A moment hierarchy for Mn₁₄ as a rhombic dodecahedron

Sites 1, 3, 5, 7, 9, 11, 13, 14 are Mn³⁺ (s = 2); sites 2, 4, 6, 8, 10, 12 are Mn²⁺ (s = 5/2). H = Σ J Sᵢ·Sⱼ over 24 bonds (model values, cm⁻¹):
J = 10 on the path 1–2–…–13, 1–4, 1–6, 2–7, 2–13, 3–12, 4–11, 5–10, 6–9, 8–13, 8–14, 10–14, 12–14
It has 1.8×10¹⁰ states and 48 site symmetries. Enclose its ground-state energy E₀.

Bounds are rounded outwards (lower ones down, upper ones up). Gaps and percentages come from the printed bounds.

Luttinger–Tisza. As a matrix, J + diag(μ) ⪰ 0 for μ = 36.3 on {1,3,5,7,9,11,13,14} and 33.2 on {2,4,6,8,10,12}. Then H + ½Σ μSᵢ² is a sum of squares, and E₀ ≥ −½Σ μ s(s+1) = −½(8×36.3×6 + 6×33.2×8.75) ≥ −1742.7. With s² instead, unentangled states have ⟨H⟩ ≥ −1203.3.

Or split H into solvable pieces and their symmetry images, and add up the minima. S(A) sums the spins on the sites A:
  10 S₂·S(1,3,7,13) ≥ −10×(5/2)×(8 + 1) = −225 [6 images]
So E₀ ≥ −6×225 = −1350. Luttinger–Tisza's optimum would make 10 S₂·S(1,3,7,13) ≈ −290, below its minimum.

From above, couple spins of sizes a and b to c (a ⊗ b → c), step by step. In a coupled state Sᵢ acts as gᵢS(A) (projection theorem), with g = 1 at first. Joining A to B adds the energy K times the product S(A)·S(B), where K = Σ J gᵢgⱼ over the bonds between them:
  Align S(1,5,7,9) to 8: g = 1/4.
  Align S(2,4,8,10) to 10: g = 1/4.
  Align S(3,11,13,14) to 8: g = 1/4.
  S(1,5,7,9) with S₆, 8 ⊗ 5/2 → 11/2: product (35.75 − 72 − 8.75)/2 = −22.5, K = 4×10×(1/4) = 10, energy −225; g scales by (72 − 22.5)/35.75 = 18/13 and −5/13.
  S(3,11,13,14) with S₁₂, 8 ⊗ 5/2 → 11/2: product (35.75 − 72 − 8.75)/2 = −22.5, K = 4×10×(1/4) = 10, energy −225; g scales by (72 − 22.5)/35.75 = 18/13 and −5/13.
  S(1,5,6,7,9) with S(3,11,12,13,14), 11/2 ⊗ 11/2 → 11: product (132 − 35.75 − 35.75)/2 = 30.25, K = 0, energy 0; g scales by 1/2 and 1/2.
  S(1,3,5,6,7,9,11,12,13,14) with S(2,4,8,10), 11 ⊗ 10 → 1: product (2 − 132 − 110)/2 = −120, K = 16×10×(9/52)×(1/4) = 90/13, energy −10800/13.
So E₀ ≤ −2×225 − 10800/13 = −16650/13, with S = 1.

Matrix-product states of spin 1 keeping 10, 30, 100 and 300 multiplets (24 s) certify E₀ ≤ −1303.7, −1317.1, −1319.12 and −1319.22. From below, minimize ⟨H⟩ over moments that obey ⟨O†O⟩ ≥ 0 for O in a growing span of operators, and two commutator conditions that any ground state meets. Quadratics are Sᵢ·Sⱼ, Sᵢ×Sⱼ and the symmetric traceless tensors SᵢᵃSⱼᵇ (also with i = j). Gaps are relative to the best trial energy, −1319.22:
  the identity and the 14 spins, which is Luttinger–Tisza with the best μ (7 moments, <0.1 s): E₀ ≥ −1739.0, gap 32%
  + quadratics on the 24 bonds (48 moments, 0.1 s): E₀ ≥ −1329.8, gap 0.80%
  + quadratics on 60 pairs within distance 2 (129 moments, 0.2 s): E₀ ≥ −1323.1, gap 0.29%
  + quadratics on all 91 pairs (145 moments, 0.2 s): E₀ ≥ −1321.0, gap 0.13%
  + ⟨[H, Sᵢ·Sⱼ×Sₖ]⟩ = 0 (145 moments, 0.2 s): no gain at this precision
  + ⟨[O†, [H, O]]⟩ ≥ 0 (145 moments, 0.5 s): E₀ ≥ −1320.6, gap 0.10%
  + Sᵢ(Sⱼ·Sₖ) and Sᵢ·Sⱼ×Sₖ on connected sites (700 moments, 2 s): E₀ ≥ −1319.36, gap 0.011%
So −94.240 ≤ E₀/14 ≤ −94.230. Entanglement gains at least −1203.3 + 1319.22 = 115.92 cm⁻¹, and the enclosure's width, 0.14, is 0.12% of that.

The quadratics gain 418 in reaching −1321.0. That bound falls to −1351.7 (7% of the gain lost) without Sᵢ·Sⱼ, falls to −1586.9 (64% of the gain lost) without Sᵢ×Sⱼ and barely changes without the tensors.

Uncertified mean ⟨Sᵢ·Sⱼ⟩ in the last relaxation (trial state in brackets):
  distance 1: −5.50 (−5.50) on 24 pairs like 1–2
  distance 2: 3.89 (3.89) on 12 pairs like 1–3, 3.78 (3.78) on 12 pairs like 1–9, 5.97 (5.97) on 12 pairs like 2–4
  distance 3: −4.70 (−4.70) on 24 pairs like 1–8
  distance 4: 3.67 (3.67) on 4 pairs like 1–14, 5.70 (5.71) on 3 pairs like 2–10
The pieces' gap of 2.3% arises as the trial state's unrounded correlations give 10 S₂·S(1,3,7,13) ≈ −219.9 against −225.

With ⟨H⟩ at most the trial energy, quadratics and commutators certify that in any ground state ⟨Sᵢ·Sⱼ⟩, averaged over the 12 pairs like 1–3, is in [3.86, 3.9], out of [−6, 4]. Likewise 1.9 ≤ S(S+1) ≤ 2.6, so the total spin is 1. As no loop is frustrated, Lieb–Mattis agrees.